A Schur complement for the Bose–Hubbard model on a tetrahedron

The bonds ⟨ij⟩ are 1–2, 1–3, 1–4, 2–3, 2–4, 3–4. N bosons have H = −Σ t(bᵢ†bⱼ + bⱼ†bᵢ) + Σ U nᵢ(nᵢ − 1)/2. Enclose the lowest eigenvalue E₀ for
  (a) N = 5; t = 1; U = 2
  (b) N = 5; t = 3; U = 4
  (c) N = 5; t = 2; U = 3

Bounds, including intermediate ones, are rounded outwards (lower ones down, upper ones up). Percentages come from the rounded numbers as printed.

(a) Use the symmetric wavefunction ψ of the N positions, labelled by the sites' occupations. A hop from a site with n bosons then carries a factor n. No off-diagonal element is positive, so by Perron–Frobenius some ground state is nonnegative and has every symmetry. Up to the site permutations (1 2 3 4) and (1 2), the amplitudes (with their weights) are ψ₁ on 5000 (4), ψ₂ on 4100 (60), ψ₃ on 3200 (120), ψ₄ on 3110 (240), ψ₅ on 2210 (360), ψ₆ on 2111 (240). The weight w counts the configurations that share an amplitude, times N!/Π nᵢ!. H is symmetric for the squared norm Σ wψ², and ⟨H⟩ = Σ wψ(Hψ)/Σ wψ². On the amplitudes, H acts as
  (Hψ)₁ = 20ψ₁ − 15ψ₂
  (Hψ)₂ = −ψ₁ + 10ψ₂ − 4ψ₃ − 8ψ₄
  (Hψ)₃ = −2ψ₂ + 5ψ₃ − 4ψ₄ − 6ψ₅
  (Hψ)₄ = −2ψ₂ − 2ψ₃ + 4ψ₄ − 6ψ₅ − 3ψ₆
  (Hψ)₅ = −2ψ₃ − 4ψ₄ − ψ₅ − 4ψ₆
  (Hψ)₆ = −3ψ₄ − 6ψ₅ − 4ψ₆

Single out ψ₆, which has the lowest diagonal entry. Call its index a, and write Hₐₖ for the coefficient of ψₖ in (Hψ)ₐ. The block Q of the other amplitudes has no positive off-diagonal element. So for any positive vector u, it exceeds the diagonal matrix of the ratios dₖ = (Qu)ₖ/uₖ by a sum of squares. Eliminating those amplitudes then proves H ≥ E, if E is below every dₖ and Σₖ HₐₖHₖₐ/(dₖ − E) ≤ Hₐₐ − E. With u = (1, …, 1) the ratios are 5, −3, −7, −6, −7, and E = −11.37 passes:
  9/(−6 + 11.37) + 24/(−7 + 11.37) ≤ 7.1680 ≤ −4 + 11.37 = 7.37.

With u = (2, 3, 4, 5, 6) the ratios are −5/2, −28/3, −21/2, −6, −17/3, and E = −10.7 passes:
  9/(−6 + 10.7) + 24/(−17/3 + 10.7) ≤ 6.6832 ≤ −4 + 10.7 = 6.7.

For an upper bound, ψ = (1, 3, 4, 5, 6, 8) has Hψ = (−25, −27, −42, −54, −66, −83) and ⟨H⟩ = (−100 − 4860 − 20160 − 64800 − 142560 − 159360)/(4 + 540 + 1920 + 6000 + 12960 + 15360) ≤ −10.6524. Second-order perturbation theory, Hₐₐ − Σₖ HₐₖHₖₐ/(Hₖₖ − Hₐₐ), gives −4 − 9/8 − 8 = −13.125, provably too low.

Hence −10.7 ≤ E₀ ≤ −10.6524, a gap of 0.38% of the trial energy's depth below the best unsymmetrized configuration (at 2). Numerically (uncertified) E₀ ≈ −10.6607, so the lower bound has 83% of the slack.

(b) Now
  (Hψ)₁ = 40ψ₁ − 45ψ₂
  (Hψ)₂ = −3ψ₁ + 18ψ₂ − 12ψ₃ − 24ψ₄
  (Hψ)₃ = −6ψ₂ + 7ψ₃ − 12ψ₄ − 18ψ₅
  (Hψ)₄ = −6ψ₂ − 6ψ₃ + 6ψ₄ − 18ψ₅ − 9ψ₆
  (Hψ)₅ = −6ψ₃ − 12ψ₄ − 7ψ₅ − 12ψ₆
  (Hψ)₆ = −9ψ₄ − 18ψ₅ − 14ψ₆

Single out ψ₆. With u = (1, …, 1) the ratios are −5, −21, −29, −24, −25, and E = −37.47 passes:
  81/(−24 + 37.47) + 216/(−25 + 37.47) ≤ 23.3350 ≤ −14 + 37.47 = 23.47.

With u = (9, 14, 18, 21, 24) the ratios are −30, −495/14, −107/3, −166/7, −22, and E = −36.01 passes:
  81/(−166/7 + 36.01) + 216/(−22 + 36.01) ≤ 22.0053 ≤ −14 + 36.01 = 22.01.

For an upper bound, ψ = (2, 3, 4, 5, 6, 7) has Hψ = (−55, −120, −158, −183, −210, −251) and ⟨H⟩ = (−440 − 21600 − 75840 − 219600 − 453600 − 421680)/(16 + 540 + 1920 + 6000 + 12960 + 11760) ≤ −35.9308. Second-order perturbation theory gives −14 − 81/20 − 216/7 ≈ −48.907, provably too low.

Hence −36.01 ≤ E₀ ≤ −35.9308, a gap of 0.20% of the trial energy's depth below the best unsymmetrized configuration (at 4). Numerically E₀ ≈ −35.9672, so the lower bound has 54% of the slack.

(c) Now
  (Hψ)₁ = 30ψ₁ − 30ψ₂
  (Hψ)₂ = −2ψ₁ + 14ψ₂ − 8ψ₃ − 16ψ₄
  (Hψ)₃ = −4ψ₂ + 6ψ₃ − 8ψ₄ − 12ψ₅
  (Hψ)₄ = −4ψ₂ − 4ψ₃ + 5ψ₄ − 12ψ₅ − 6ψ₆
  (Hψ)₅ = −4ψ₃ − 8ψ₄ − 4ψ₅ − 8ψ₆
  (Hψ)₆ = −6ψ₄ − 12ψ₅ − 9ψ₆

Single out ψ₆. With u = (1, …, 1) the ratios are 0, −12, −18, −15, −16, and E = −24.4 passes:
  36/(−15 + 24.4) + 96/(−16 + 24.4) ≤ 15.2584 ≤ −9 + 24.4 = 15.4.

For an upper bound, ψ = (2, 3, 4, 5, 6, 7) has Hψ = (−30, −74, −100, −117, −136, −165) and ⟨H⟩ = (−240 − 13320 − 48000 − 140400 − 293760 − 277200)/(16 + 540 + 1920 + 6000 + 12960 + 11760) ≤ −23.2835. Second-order perturbation theory gives −9 − 18/7 − 96/5 ≈ −30.771, provably too low.

Hence −24.4 ≤ E₀ ≤ −23.2835, a gap of 4.2% of the trial energy's depth below the best unsymmetrized configuration (at 3). Numerically E₀ ≈ −23.2961, so the lower bound has 99% of the slack.